A two-dimensional donor in a lens-shaped cavity and an electric field

Hard parabolas keep an electron to r + z < 4 and r − z < 12, with H = −½∇² − 1/r − 0.05z, in effective atomic units. Enclose E, the lowest level that is odd in y, in the continuum (y, z) plane.

Bounds are rounded outwards (lower ones down, upper ones up), as are the least and greatest ratios before they are added. Gaps come from the printed numbers.

The cavity runs from z = −6 to 2, so the free atom gives E ≥ −2/9 − 0.1.

With ξ = r + z, η = r − z and ψ = y f(ξ)g(η), r(H − ε)ψ/ψ = α(ξ) + β(η) − 1, where
  αf = −ξf″ − 1.5f′ + (−0.0125ξ² − ½εξ)f,
  βg = −ηg″ − 1.5g′ + (0.0125η² − ½εη)g.
For positive f and g that vanish at the wall, min α + min β ≥ 1 proves E ≥ ε, and max α + max β ≤ 1 proves E ≤ ε, since (H − ε)ψ/ψ then has one sign (Barta). Put ξ = 4t in f and η = 12t in g, with derivatives in t from now on. When a quotient's numerator and denominator are expanded in t^j(1 − t)^(n − j), it is a weighted mean of the ratios of their coefficients.

At ε = −0.07:
  αf = −0.25t f″ − 0.375f′ + (0.14t − 0.2t²)f, and a finite α needs f″(1) = −(3/2)f′(1),
  f = (1 − t)(16 − 11t + 4t² − t³) = 16 − 27t + 15t² − 5t³ + t⁴,
  α = (81/8 − 6.385t − 0.24t² + 2.76t³ − 0.94t⁴ + 0.2t⁵)/(16 − 11t + 4t² − t³),
  with ratios (81/8)/16 ≈ 0.6328, 44.24/69 ≈ 0.6412, 75.47/120 ≈ 0.6289, 64.98/105 ≈ 0.6189, 28.945/46 ≈ 0.6292, 5.52/8 ≈ 0.6900.
  βg = −(1/12)t g″ − 0.125g′ + (0.42t + 1.8t²)g, and a finite β needs g″(1) = −(3/2)g′(1),
  g = (1 − t)(36 − 80t + 73t² − 31t³ + 6t⁴) = 36 − 116t + 153t² − 104t³ + 37t⁴ − 6t⁵,
  β = (14.5 − 34.13t + 72.95t² − 127.09t³ + 118.38t⁴ − 53.28t⁵ + 10.8t⁶)/(36 − 80t + 73t² − 31t³ + 6t⁴),
  with ratios 14.5/36 ≈ 0.4028, 52.87/136 ≈ 0.3888, 119.8/213 ≈ 0.5624, 113.41/181 ≈ 0.6266, 51.01/91 ≈ 0.5605, 10.36/27 ≈ 0.3837, 2.13/4 ≈ 0.5325.
Since 0.618 + 0.383 > 1, E ≥ −0.07.

At ε = 0.01:
  αf = −0.25t f″ − 0.375f′ − (0.02t + 0.2t²)f,
  f = (1 − t)(15 − 8t + t²) = 15 − 23t + 9t² − t³,
  α = (8.625 − 2.925t − 2.84t² + 1.58t³ − 0.2t⁴)/(15 − 8t + t²),
  with ratios 8.625/15 ≈ 0.5750, 31.575/52 ≈ 0.6072, 40.135/67 ≈ 0.5990, 21.625/38 ≈ 0.5691, 4.24/8 ≈ 0.5300.
  3βg = −0.25t g″ − 0.375g′ − (0.18t − 5.4t²)g,
  g = (1 − t)(28 − 51t + 25t² + 17t³ − 22t⁴ + 7t⁵) = 28 − 79t + 76t² − 8t³ − 39t⁴ + 29t⁵ − 7t⁶,
  β = (29.625 − 70.415t + 116.005t² − 148.775t³ + 63.69t⁴ + 95.76t⁵ − 120.06t⁶ + 37.8t⁷)/[3(28 − 51t + 25t² + 17t³ − 22t⁴ + 7t⁵)],
  with ratios 29.625/84 ≈ 0.3527, 136.96/435 ≈ 0.3149, 315.64/921 ≈ 0.3427, 411.9/1071 ≈ 0.3846, 257.215/768 ≈ 0.3349, 120.13/348 ≈ 0.3452, 32.34/93 ≈ 0.3477, 3.63/12 ≈ 0.3025.
Since 0.608 + 0.385 < 1, E ≤ 0.01.

Polynomials fitted to flatten α and β do better, and are checked exactly. Numerical solutions guide the fits and each ε. The ranges are taken at ε ≈ E, and gaps are relative to the free level's binding 2/9. Degrees 2 and 3 gave no enclosure.
degree | range of α | range of β | lower | upper | relative gap | seconds
4 | 0.011 | 0.12 | −0.13 | 0.01 | 0.63 | 0.2
6 | 5.1e-5 | 0.011 | −0.0331 | −0.0264 | 0.030 | 0.1
8 | 2.5e-7 | 1.8e-4 | −0.03052 | −0.03040 | 5.4e-4 | 0.1
11 | 4.2e-11 | 1.8e-7 | −0.03046037 | −0.03046025 | 5.4e-7 | 0.2
α and β approach the separation constants 0.6112 and 0.3888 (uncertified).

Varying the coefficient of z:
coefficient of z | lower | upper
0.05 | −0.16383 | −0.16382
0 | −0.08442 | −0.08441
−0.05 | −0.03047 | −0.03046
−0.1 | 0.00720 | 0.00721
E is concave in that coefficient, so at −0.05 the chords give −1.08 ≤ ⟨z⟩ ≤ −0.75.